Ground-state energy of a 1:1:1 mixture of point ions with Z = 1, 3 and 20 in 3 dimensions

Classical point ions of the species P, Q and R, with charges Z = 1, 3 and 20, fill space in the proportions 1:1:1. The pair energy is Z_i Z_j/r. A rigid background of charge density −1 neutralizes them, so a formula unit takes the volume 24. Bound E₀, the infimum of the energy per formula unit PQR over all periodic arrangements, with any cell.

Bounds are rounded outwards (lower ones down, upper ones up). Gaps and other differences come from the printed bounds.

Spread each charge over a ball of radius a. That can only lower the repulsions, and the smeared system's field energy is nonnegative. Undoing the self-energy and the change in the background's attraction leaves −3Z²/(5a) − 2πZa²/5 per particle (Onsager, Lieb and Narnhofer). With one radius for all, the best volume is ΣZ²/ΣZ = 410/24, so a = 1.598 and E₀ ≥ −230.96 (bounds use the unrounded a). It's better to let each cover just the background that it neutralizes, which gives −0.9Z²/a:
species | a | bound per particle | number
P | 0.62035 | −1.4508 | 1
Q | 0.89470 | −9.0534 | 1
R | 1.6839 | −213.7907 | 1
The sum is E₀ ≥ −224.295.

Neutral crystals can coexist as thick slabs, and their energies add. The table gives Ewald energies per particle. It has the pure crystals and the best compounds tried (overall or for this composition), whose free parameters are tuned within a range.
formula | structure type | if unmixed | change | value, at most
P | bcc | – | – | −1.44423
Q | bcc | – | – | −9.01236
R | bcc | – | – | −212.82366
PR | rock salt | −107.13395 | −0.30 | −107.43867
PR | NiAs (c/a = 1.63) | −107.13395 | −0.30 | −107.43867
QR | rock salt | −110.91801 | −0.17 | −111.08870
QR | NiAs (c/a = 1.64) | −110.91801 | −0.16 | −111.07406
PQR | half-Heusler | −74.42675 | −0.099 | −74.52552
Q₂R | AlB₂ (c/a = 1) | −76.94946 | −0.22 | −77.17415
P₂QR | Heusler | −56.18112 | −0.13 | −56.31433
The lowest combination with the right composition is (1/2) P + (1/2) PR + (1/2) Q₂R, with E ≤ −223.922. Here PR is Fm-3m with a = 4.380, P at (0, 0, 0), R at (1/2, 1/2, 1/2). Here Q₂R is P6/mmm with a = 3.110 and c/a = 0.998, R at (0, 0, 0), Q at (1/3, 2/3, 1/2). This state is 0.373 above the better smearing bound. Overlaps account (from unrounded values) for 0.3% (P–P), 0.2% (P–R), 5.6% (Q–R) and 19.1% (R–R), and field energy for the rest.

More generally, replace each pair energy by a smooth h_ij(r) that is no larger. If the matrix of Fourier transforms ĥ_ij(k) is positive semidefinite, the sum of h over all pairs and self-pairs is a sum of squares over k, so keeping k = 0 alone gives E₀ ≥ [Σ n_i n_j ∫(h_ij − v_ij)/24 − Σ n_i h_ii(0)]/2, where n = 1, 1, 1 and v_ij is the true pair energy. A semidefinite program takes h_ij as a Gaussian-smoothed pair energy plus a polynomial in r² times a Gaussian, and interval arithmetic verifies it. Its dual is the relaxed optimum, a set of neighbour shells (uncertified, and counted only above 0.02 neighbours) that no crystal need have. The uniform balls aren't among these functions, which is why a low degree can do worse. The table has the nearest shell of the pairs with R. Gaps are relative to the size of the upper bound.
method | R around P | R around Q | R around R | lower bound | gap | seconds (per Gaussian width)
one radius | – | – | – | −230.96 | 3.1% | –
own radii | – | – | – | −224.295 | 0.17% | –
degree 3 | 2.5 at 2.28 | 3.15 at 2.51 | 45.3 at 3.58 | −225.83 | 0.85% | 0.4
degree 7 | 4.8 at 2.16 | 6.18 at 2.39 | 11.2 at 3.17 | −224.154 | 0.10% | 0.8
degree 15 | 5.15 at 2.14 | 5.96 at 2.38 | 10.6 at 3.15 | −224.071 | 0.067% | 1.5
degree 25 | 5.24 at 2.14 | 5.87 at 2.38 | 10.6 at 3.15 | −224.065 | 0.064% | 3.0
So −224.065 ≤ E₀ ≤ −223.922. For comparison, P has 8 P around P at 1.09; PR has 12 P around P at 3.10, 6 R around P at 2.19 and 12 R around R at 3.10; Q₂R has 3 Q around Q at 1.80, 6 R around Q at 2.37 and 8 R around R at 3.10–3.11.

Do the species mix? For one species with Z = 1 at density 1, the same method proves an energy ε of at least −1.44811 per particle. By scaling, a fully separated state, whatever its crystals, has E ≥ Σ n Z^(5/3) ε ≥ −223.880, and the pure crystals above give E ≤ −223.280. The combination above is lower, so mixing saves between 0.042 and 0.785 per formula unit.